One electron in B₃He₃²⁰⁺, with neighbouring nuclei 0.5 bohr apart

Nuclei of charges 5, 2, 5, 2, 5 and 2 are fixed in order round a regular hexagon of side 0.5 bohr. In atomic units and in the continuum, an electron has h = −∇²/2 − Σ Zₖ/rₖ. Bound its lowest level E.

Final and intermediate bounds are rounded outwards (lower ones down, upper ones up), with their coefficients and those of P rounded in the safe direction and distances between nuclei down. Gaps come from the printed bounds.

1. The united atom. With kinetic shares 5/21, 2/21, 5/21, 2/21, 5/21, 2/21, h is an average of atoms of charge 21, so E ≥ −21²/2 = −220.5.

2. One function on each nucleus. With K = (κ² − ∇²)/2, each 1/rₖ is K/κ on e^(−κrₖ) and at most K/(2κ) on its K-orthogonal complement (Coulomb Sturmians). In K's inner product their normalized overlap is S = (1 + κd)e^(−κd) at distance d. So h's nth level is at least −κ²/2 if Σ Zₖ + λₙ ≤ 2κ, where λₙ is the nth largest eigenvalue of SₖₗZₗ.
At κ = 13.1, S is at most 0.0108 (d = 0.5), 0.0002 (d = 0.5√3) and 0.0001 (d = 1), and λ₁ is at most the largest row sum with the weights 1, 0.036, 1, 0.036, 1, 0.036:
nuclei 1, 3 and 5: 5 + 0.144·0.0108 + 10·0.0002 + 0.072·0.0001 ≤ 5.004
nuclei 2, 4 and 6: 2 + (10·0.0108 + 0.144·0.0002 + 5·0.0001)/0.036 ≤ 5.015
As 21 + 5.015 ≤ 2·13.1, E ≥ −13.1²/2 ≥ −85.81.

3. Sharing between pairs of nuclei. Take a charge 3/2 from each end of 1–3, 1–5, 3–5 and a charge 2 from each end of 1–4, 2–5, 3–6, and share the kinetic energy in proportion to charge. That makes h an average of diatomics h′ with charges 21/2 and 21/2. Rounding a length down only lowers the lowest level of h′ (Lieb and Simon). Let R be a diatomic's length, and r₁ and r₂ the distances to its ends. Put ξ = (r₁ + r₂)/R, η = (r₂ − r₁)/R, x = η² and ψ = (ξ + c)^σ·e^(−pξ)P(x), with σ = 21R/(2p) − 1. Then h′ψ/ψ + 2p²/R² = (GP/P − f)/(2r₁r₂), where y = 1/(ξ + c),
f = σ[2pc + σ + 1 − 2(p(c² − 1) + cσ)y + (σ − 1)(c² − 1)y²] and GP = (1 − x)(p²P − 2P′ − 4xP″) + 4xP′.
By Barta's inequality, P > 0 and GP ≥ P·max f prove that h′ is at least −2p²/R². P comes from the power series, and a polynomial is nonnegative on [0, 1] if its coefficients' running sums are.
R = 0.866, p = 5.04: σ = 18.186/10.08 − 1 ≈ 0.80417, and c = 0.92 gives f ≤ 8.909 + 0.056y + 0.025y² ≤ 8.945 for 0 < y ≤ 1/1.92. P = 1 + 8.22x + 13.2x² + 9.1x³ + 3.51x⁴ + 0.88x⁵ has GP − 8.945P = 0.0166 + 0.791652x − 0.574032x² + 0.09394x³ + 0.128106x⁴ + 22.122192x⁵ − 22.353408x⁶, with running sums 0.0166, 0.808252, 0.23422, 0.32816, 0.456266, 22.578458, 0.22505. So h′ ≥ −2·5.04²/0.866² ≥ −67.75.
R = 1, p = 5.76: σ = 21/11.52 − 1 ≈ 0.82292, and c = 0.93 gives f ≤ 10.317 + 0.022y + 0.020y² ≤ 10.334 for 0 < y ≤ 1/1.93. P = 1 + 11.42x + 24.68x² + 22.61x³ + 11.56x⁴ + 3.849x⁵ has GP − 10.334P = 0.0036 + 0.056312x + 0.191856x² − 0.069372x³ − 0.16352x⁴ + 127.7819604x⁵ − 127.7005824x⁶, with running sums 0.0036, 0.059912, 0.251768, 0.182396, 0.018876, 127.8008364, 0.100254. So h′ ≥ −2·5.76²/1² ≥ −66.36.
Hence E ≥ −(3/7)·67.75 − (4/7)·66.36 = −46869/700 ≥ −66.96.

4. A ball around each nucleus. For any vector field F, −∇² ≥ div F − F². Take F outward, of size Z(1 − x²) with x = r/a, in disjoint balls of radius a, and zero outside. In a ball that leaves the potential −W, with W ≤ Z²(1 − x²)²/2 + 2Zx/a + Σ Zₖ/(dₖ − ax), summed over the other nuclei at distances dₖ. That sum is convex, so it lies below its chord. The resulting quartic is convex for x ≥ 0.6, and below that x² − x⁴/2 ≥ 0.82x². Outside the balls the attraction is harmonic, so it peaks on a surface, where it's below W. Hence E ≥ −max W.
Nuclei 1, 3 and 5, a = 0.275: the chord runs from 4/0.5 + 10/0.866 + 2 ≤ 21.55 to 4/0.225 + 10/0.591 + 2/0.725 ≤ 37.46, so
W ≤ 34.05 + 52.28x − 25x² + 25x⁴/2 ≤ max(34.05 + 0.6·52.28 − 0.36·20.5, 73.83) = 73.83.
Nuclei 2, 4 and 6, a = 0.225: the chord runs from 10/0.5 + 4/0.866 + 5 ≤ 29.62 to 10/0.275 + 4/0.641 + 5/0.775 ≤ 49.06, so
W ≤ 31.62 + 37.22x − 4x² + 2x⁴ ≤ max(31.62 + 0.6·37.22 − 0.36·3.28, 66.84) = 66.84.
So E ≥ −73.83.

5. A trial state. Put e^(−s) at nucleus 1, with s = 5r. Its kinetic energy is (1/2)·5², and its potential is 5·v(s), with v = 1/s − (1/s + 1)e^(−2s).
Charge 5 at the centre: v = 1.
Charge 4 at distance 0.5: s = 2.5 and v ≥ 0.39056.
Charge 10 at distance 0.5√3: s ≤ 4.3302 and v ≥ 0.23072.
Charge 2 at distance 1: s = 5 and v ≥ 0.19994.
So E ≤ (1/2)·5² − 5·(5 + 4·0.39056 + 10·0.23072 + 2·0.19994) ≤ −33.84.

Result: −66.96 ≤ E ≤ −33.84. Relative to the trial state's total binding, 33.84, the gaps are 552% (united atom), 154% (Sturmians), 97.9% (pairs of nuclei) and 118% (balls). A Gaussian basis gives −37.14 (uncertified), 29.82 above the lower bound and 3.3 below the upper. The nuclei repel by 60/0.5 + 87/(0.5√3) + 30 ≥ 250.45, so the total is at least 183.49, above the −25/2 of separated nuclei.

Second case. Nuclei of charges 5, 2, 5, 2, 5 and 2 are fixed in order round a regular hexagon of side 1.65 bohr.

1. The united atom. As in the last case.

2. A ball around each nucleus.
Nuclei 1, 3 and 5, a = 0.9075: the chord runs from 4/1.65 + 10/2.857 + 2/3.3 ≤ 6.531 to 4/0.7425 + 10/1.9495 + 2/2.3925 ≤ 11.36, so
W ≤ 19.031 + 15.85x − 25x² + 25x⁴/2 ≤ max(19.031 + 15.85²/(4·20.5), 22.381) ≤ 22.39.
Nuclei 2, 4 and 6, a = 0.7425: the chord runs from 10/1.65 + 4/2.857 + 5/3.3 ≤ 8.976 to 10/0.9075 + 4/2.1145 + 5/2.5575 ≤ 14.87, so
W ≤ 10.976 + 11.29x − 4x² + 2x⁴ ≤ max(10.976 + 0.6·11.29 − 0.36·3.28, 20.266) ≤ 20.27.
So E ≥ −22.39.

3. A trial state. Put e^(−s) at nucleus 1, with s = 5r. Its kinetic energy is (1/2)·5², and its potential is 5·v(s), with v = 1/s − (1/s + 1)e^(−2s).
Charge 5 at the centre: v = 1.
Charge 4 at distance 1.65: s = 8.25 and v ≥ 0.12121.
Charge 10 at distance 1.65√3: s ≤ 14.290 and v ≥ 0.069979.
Charge 2 at distance 3.3: s = 16.5 and v ≥ 0.060606.
So E ≤ (1/2)·5² − 5·(5 + 4·0.12121 + 10·0.069979 + 2·0.060606) ≤ −19.02.

Result: −22.39 ≤ E ≤ −19.02. Relative to the trial state's total binding, 19.02, the gaps are 1059% (united atom) and 17.7% (balls). The nuclei repel by 60/1.65 + 87/(1.65√3) + 30/3.3 ≥ 75.89, so the total is at least 53.5, above the −25/2 of separated nuclei.

Third case. Nuclei of charges 5, 2, 5, 2, 5 and 2 are fixed in order round a regular hexagon of side 3 bohr.

1. The united atom. As in the last case.

2. A ball around each nucleus.
Nuclei 1, 3 and 5, a = 1.65: the chord runs from 4/3 + 10/5.196 + 2/6 ≤ 3.592 to 4/1.35 + 10/3.546 + 2/4.35 ≤ 6.243, so
W ≤ 16.092 + 8.712x − 25x² + 25x⁴/2 ≤ max(16.092 + 8.712²/(4·20.5), 12.304) ≤ 17.02.
Nuclei 2, 4 and 6, a = 1.35: the chord runs from 10/3 + 4/5.196 + 5/6 ≤ 4.937 to 10/1.65 + 4/3.846 + 5/4.65 ≤ 8.176, so
W ≤ 6.937 + 6.202x − 4x² + 2x⁴ ≤ max(6.937 + 0.6·6.202 − 0.36·3.28, 11.139) ≤ 11.14.
So E ≥ −17.02.

3. A trial state. Put e^(−s) at nucleus 1, with s = 5r. Its kinetic energy is (1/2)·5², and its potential is 5·v(s), with v = 1/s − (1/s + 1)e^(−2s).
Charge 5 at the centre: v = 1.
Charge 4 at distance 3: s = 15 and v ≥ 0.066666.
Charge 10 at distance 3√3: s ≤ 25.981 and v ≥ 0.038489.
Charge 2 at distance 6: s = 30 and v ≥ 0.033333.
So E ≤ (1/2)·5² − 5·(5 + 4·0.066666 + 10·0.038489 + 2·0.033333) ≤ −16.09.

Result: −17.02 ≤ E ≤ −16.09. Relative to the trial state's total binding, 16.09, the gaps are 1270% (united atom) and 5.8% (balls). The nuclei repel by 60/3 + 87/(3√3) + 30/6 ≥ 41.74, so the total is at least 24.72, above the −25/2 of separated nuclei.